Free energy of a sixteen-vertex model on the square lattice

Each edge of the infinite square lattice is empty (0) or carries a bond (1). A vertex has Boltzmann weight 2 with no bond or three bonds; 1 with one bond, two bonds in line or two bonds at a right angle; 3 with four bonds. Bound κ = lim Z^(1/N), where Z sums these weights on a rectangle of N vertices, with the outgoing edges free. The free energy per vertex is −kT ln κ.

Bounds are rounded outwards (lower ones down, upper ones up), and the gaps between them come from the printed numbers.

Let λₙ and μₙ be the growth factors of Z per row on an open strip and on a cylinder, with rows of n vertices. Building Z column by column instead uses a matrix S that is symmetric, because the weights are mirror symmetric. Rayleigh's principle for S, with half of a strip as trial vector, gives κ^(n−m) ≥ λₙ/λₘ for even m < n, and tr Sⁿ gives κⁿ ≤ μₙ for even n (Calkin–Wilf).

Each growth factor is the top eigenvalue of a transfer matrix T, in which a row stands for the n edges that lead to the next. Rows equivalent under spatial symmetry form one class. Entry (i, j) sums the weights of all rows of class j that can follow one of class i.

With no vertices a row is one free edge, so λ₀ = 2.
Strip of 1, on 0, 1: T = [5 5; 5 8], so λ₁ = (13 + √109)/2 ≈ 11.720.
Strip of 2, on 00, 01, 11: T = [13 24 13; 12 32 21; 13 42 34] has the characteristic factor x³ − 79x² + 607x − 582, so λ₂ ≈ 70.508.
Cylinder of 2, joined both ways round, on 00, 01, 11: T = [7 12 7; 6 16 11; 7 22 18] has the characteristic factor x³ − 41x² + 163x − 90, so μ₂ ≈ 36.615.
Strip of 3, on 000, 001, 010, 011, 101, 111: T = [34 62 29 62 29 34; 31 78 31 84 46 55; 29 62 45 100 34 55; 31 84 50 136 55 89; 29 92 34 110 73 89; 34 110 55 178 89 144] maps (14, 19, 19, 27, 26, 38) to (5925, 8059, 8113, 11464, 11050, 16203), so 5925/14 ≤ λ₃ ≤ 8113/19. Numerically, λ₃ ≈ 425.25.
Cylinder of 3, on 000, 001, 011, 111: T = [18 45 45 18; 15 53 66 29; 15 66 97 47; 18 87 141 76] maps (8, 11, 16, 23) to (1773, 2426, 3479, 5105), so 3479/16 ≤ μ₃ ≤ 5105/23. Numerically, μ₃ ≈ 219.65.
Strip of 4, on 0000, 0001, 0010, 0011, 0101, 0110, 0111, 1001, 1011, 1111: T = [89 162 150 160 140 74 162 74 150 89; 81 202 150 204 186 81 220 117 240 144; 75 150 190 210 190 119 262 75 210 144; 80 204 210 298 252 131 356 121 340 233; 70 186 190 252 262 131 356 119 336 233; 74 162 238 262 262 193 424 89 288 233; 81 220 262 356 356 212 576 144 466 377; 74 234 150 242 238 89 288 185 384 233; 75 240 210 340 336 144 466 192 544 377; 89 288 288 466 466 233 754 233 754 610] maps (14, 19, 19, 27, 26, 27, 38, 26, 37, 54) to (35568, 48411, 48785, 68957, 66913, 69397, 98116, 66001, 94590, 138727), so 66001/26 ≤ λ₄ ≤ 98116/38. Numerically, λ₄ ≈ 2565.3.
Cylinder of 4, on 0000, 0001, 0011, 0101, 0111, 1111: T = [47 156 152 68 156 47; 39 170 200 92 236 76; 38 200 272 126 356 123; 34 184 252 130 356 123; 39 236 356 178 534 199; 47 304 492 246 796 322] maps (13, 18, 26, 25, 37, 54) to (17381, 23903, 34130, 33370, 48965, 71865), so 34130/26 ≤ μ₄ ≤ 17381/13. Numerically, μ₄ ≈ 1324.5.

Each eigenvalue lies between a Rayleigh quotient and the largest ratio (Tv)ᵢ/vᵢ of a positive vector (Collatz–Wielandt), and what follows uses those enclosures unrounded, or the exact values. The table takes the best m, and gives the least gap so far in ln κ over the estimated entropy, Δ ≈ 1.23 per vertex.
n | m | κ ≥ | κ ≤ | gap/Δ | time
1 | 0 | 5.8600 | – | – | <0.01 s
2 | 0 | 5.9375 | 6.0511 | 1.5% | <0.01 s
3 | 2 | 6.0311 | – | 0.27% | <0.01 s
4 | 2 | 6.03186 | 6.03275 | 0.012% | <0.01 s
5 | 4 | 6.032679 | – | 0.00096% | <0.01 s
6 | 4 | 6.0326847 | 6.0326918 | 9.6×10⁻⁵% | <0.01 s
7 | 6 | 6.03269139 | – | 5.5×10⁻⁶% | <0.01 s
8 | 6 | 6.032691437 | 6.032691494 | 7.7×10⁻⁷% | <0.01 s

Altogether 1.7971932522 ≤ ln κ ≤ 1.7971932618. With all weights raised to the powers 1 ∓ 0.0002, μ₈ gives κ ≤ 6.032010398 and κ ≤ 6.033372752. As ln κ is convex in that power, chords to κ ≥ 6.032691437 bound its slope, the mean log weight per vertex: 0.56448 ≤ ⟨ln w⟩ ≤ 0.56466. So the entropy has 1.23253 ≤ ln κ − ⟨ln w⟩ ≤ 1.23272.